Rydberg blockade on a 19-site patch of the honeycomb lattice, at detuning Δ = −1

19 atoms sit on a triangular grid of spacing 1 (dots are empty):
   1   2   .   .
 3   .   4   5
   6   7   .   8
 9   .  10  11
  12  13   .  14
15   .  16  17
  18  19   .   .
A radius of 1.3 blockades 23 pairs: 1–2, 1–3, 2–4, 3–6, 4–5, 4–7, 5–8, 6–7, 6–9, 7–10, 8–11, 9–12, 10–11, 10–13, 11–14, 12–13, 12–15, 13–16, 14–17, 15–18, 16–17, 16–19, 18–19. No such pair may be doubly excited. In units of half the Rabi frequency, H = −Σ σˣᵢ − Δk on the allowed configurations, where k counts excited atoms and Δ = −1. Bound the lowest energy E₀.

Bounds, including those on Hψ/ψ, ⟨k⟩ and the cliques' levels, are rounded outwards (lower ones down, upper ones up). Widths come from the printed bounds.

Keeping the blockade only inside the cliques {1,2}, {3}, {4,5}, {6,9}, {7,10}, {8,11}, {12,13}, {14,17}, {15,18}, {16,19} enlarges the space, which can only lower the energy. Each clique is then a superatom whose drive grows as √size, with lowest level −(−1 + √(1 + 4×2))/2 = −1 and −(−1 + √(1 + 4×1))/2 > −0.619, so E₀ ≥ −9×1 − 0.619 = −9.619.

Off-diagonal elements are ≤ 0, so E₀ ≥ min Hψ/ψ for any ψ > 0 (Barta). The N(k) configurations with k excitations leave at most F(k) atoms free to be excited. Take ψ = 0.51ᵏ. Then Hψ/ψ (last column) is lowest for an excited set that leaves the most free:
k | N | such a set | its free atoms | F | −k/0.51 + k − 0.51F ≥
0 | 1 | {} | {1…19} | 19 | −9.69
1 | 19 | {1} | {4…19} | 16 | −9.13
2 | 148 | {2,3} | {5,7…19} | 14 | −9.07
3 | 613 | {2,3,5} | {7,9…19} | 12 | −9.01
4 | 1464 | {2,3,5,7} | {9,11…19} | 10 | −8.95
5 | 2046 | {2,3,5,7,9} | {11,13…19} | 8 | −8.89
6 | 1629 | {2,3,5,7,9,11} | {13,15…19} | 6 | −8.83
7 | 697 | {2,3,7,9,13,15,19} | {5,8,11,14,17} | 5 | −9.28
8 | 150 | {2,3,5,7,9,11,13,17} | {15,18,19} | 3 | −9.22
9 | 16 | {2,3,5,7,9,11,13,15,17} | {19} | 1 | −9.16
10 | 1 | {2,3,5,7,9,11,13,15,17,19} | {} | 0 | −9.61
So this ψ gives E₀ ≥ −9.69. From above, ψ = 0.45ᵏ weights the rows by N×0.2025ᵏ, mostly k = 0 (5.2%), k = 1 (19.9%), k = 2 (31.5%), k = 3 (26.4%), k = 4 (12.8%) and k = 5 (3.6%). The unrounded weights give ⟨k⟩ ≥ 2.350, so E₀ ≤ −(−1 + 2/0.45)⟨k⟩ ≤ −8.09.

Now let ψ be any function of k. Barta gives E₀ ≥ −9.02 if every ratio r(k) = ψ(k+1)/ψ(k) has F(k)r(k) ≤ 9.02 + k − k/r(k−1). Rounding each down:
  r(0) = 9.02/19 → 0.4747
  r(1) = (9.02 + 1 − 1/0.4747)/16 → 0.4945
  r(2) = (9.02 + 2 − 2/0.4945)/14 → 0.4982
  r(3) = (9.02 + 3 − 3/0.4982)/12 → 0.4998
  r(4) = (9.02 + 4 − 4/0.4998)/10 → 0.5016
  r(5) = (9.02 + 5 − 5/0.5016)/8 → 0.5064
  r(6) = (9.02 + 6 − 6/0.5064)/6 → 0.5286
  r(7) = (9.02 + 7 − 7/0.5286)/5 → 0.5554
  r(8) = (9.02 + 8 − 8/0.5554)/3 → 0.8719
  r(9) = (9.02 + 9 − 9/0.8719)/1 → 7.6977
and finally 9.02 + 10 − 10/7.6977 ≈ 18 ≥ 0. This is a tridiagonal eigenproblem with squared off-diagonals (k+1)F(k) = 19, 32, 42, 48, 50, 48, 42, 40, 27, 10. Rayleigh's upper bound replaces F(k) by its mean (k+1)N(k+1)/N(k), giving 19, 2²×148/19 ≈ 31.2, 3²×613/148 ≈ 37.3, 4²×1464/613 ≈ 38.2, 5²×2046/1464 ≈ 34.9, 6²×1629/2046 ≈ 28.7, 7²×697/1629 ≈ 21.0, 8²×150/697 ≈ 13.8, 9²×16/150 ≈ 8.64, 10²×1/16 ≈ 6.25.

Or each excited atom brings its own factor:
atoms | neighbours | factor | true occupation ≈
1, 18 | 1: {2,3} | 0.49 | 0.12
2, 19 | 2: {1,4} | 0.51 | 0.15
3, 15 | 3: {1,6} | 0.51 | 0.15
5, 17 | 5: {4,8} | 0.51 | 0.14
8, 14 | 8: {5,11} | 0.49 | 0.14
9 | 9: {6,12} | 0.51 | 0.16
4, 16 | 4: {2,5,7} | 0.49 | 0.09
6, 12 | 6: {3,7,9} | 0.49 | 0.09
7, 13 | 7: {4,6,10} | 0.51 | 0.12
10 | 10: {7,11,13} | 0.49 | 0.11
11 | 11: {8,10,14} | 0.51 | 0.10
Of the 6784 configurations, none is worse than the first of these three:
  {2,3,5,7,9,11,13,15,17,19} excited, none free: 10 − 10/0.51 ≥ −9.608
  none excited, all free: −9×0.49 − 10×0.51 ≥ −9.510
  {1,4,6,8,10,12,14,16,18} excited, none free: 9 − 9/0.49 ≥ −9.368
So E₀ ≥ −9.608, against −9.69 with one factor.

Barta's and Rayleigh's bounds, each optimized separately, with parameters counted after symmetry and widths relative to the 8.1361 that driving provably gains:
  ψ(k), from the two tridiagonal eigenvalues (10 parameters): [−9.0177, −8.0999], 11%
  a factor per excited atom (11 parameters): [−9.5044, −8.1217], 17%
  × a function of k (20 parameters, 0.2 s): [−8.8411, −8.1238], 8.8%
  × a factor per free atom (31 parameters, 0.7 s): [−8.2279, −8.1355], 1.1%
  × pair factors at distance 2 in the blockade graph (44 parameters, 3 s): [−8.1894, −8.1356], 0.66%
  eigenvector (all 6784 configurations): [−8.1362, −8.1361]

Elsewhere ψ(k) gives [−4.14, −4.03] at Δ = −4, [−12.81, −10.93] at Δ = 0, [−25.78, −22.54] at Δ = 2 and [−200.51, −200.31] at Δ = 20. For large Δ the ends approach −10Δ − 10/Δ and −10Δ − 6.25/Δ.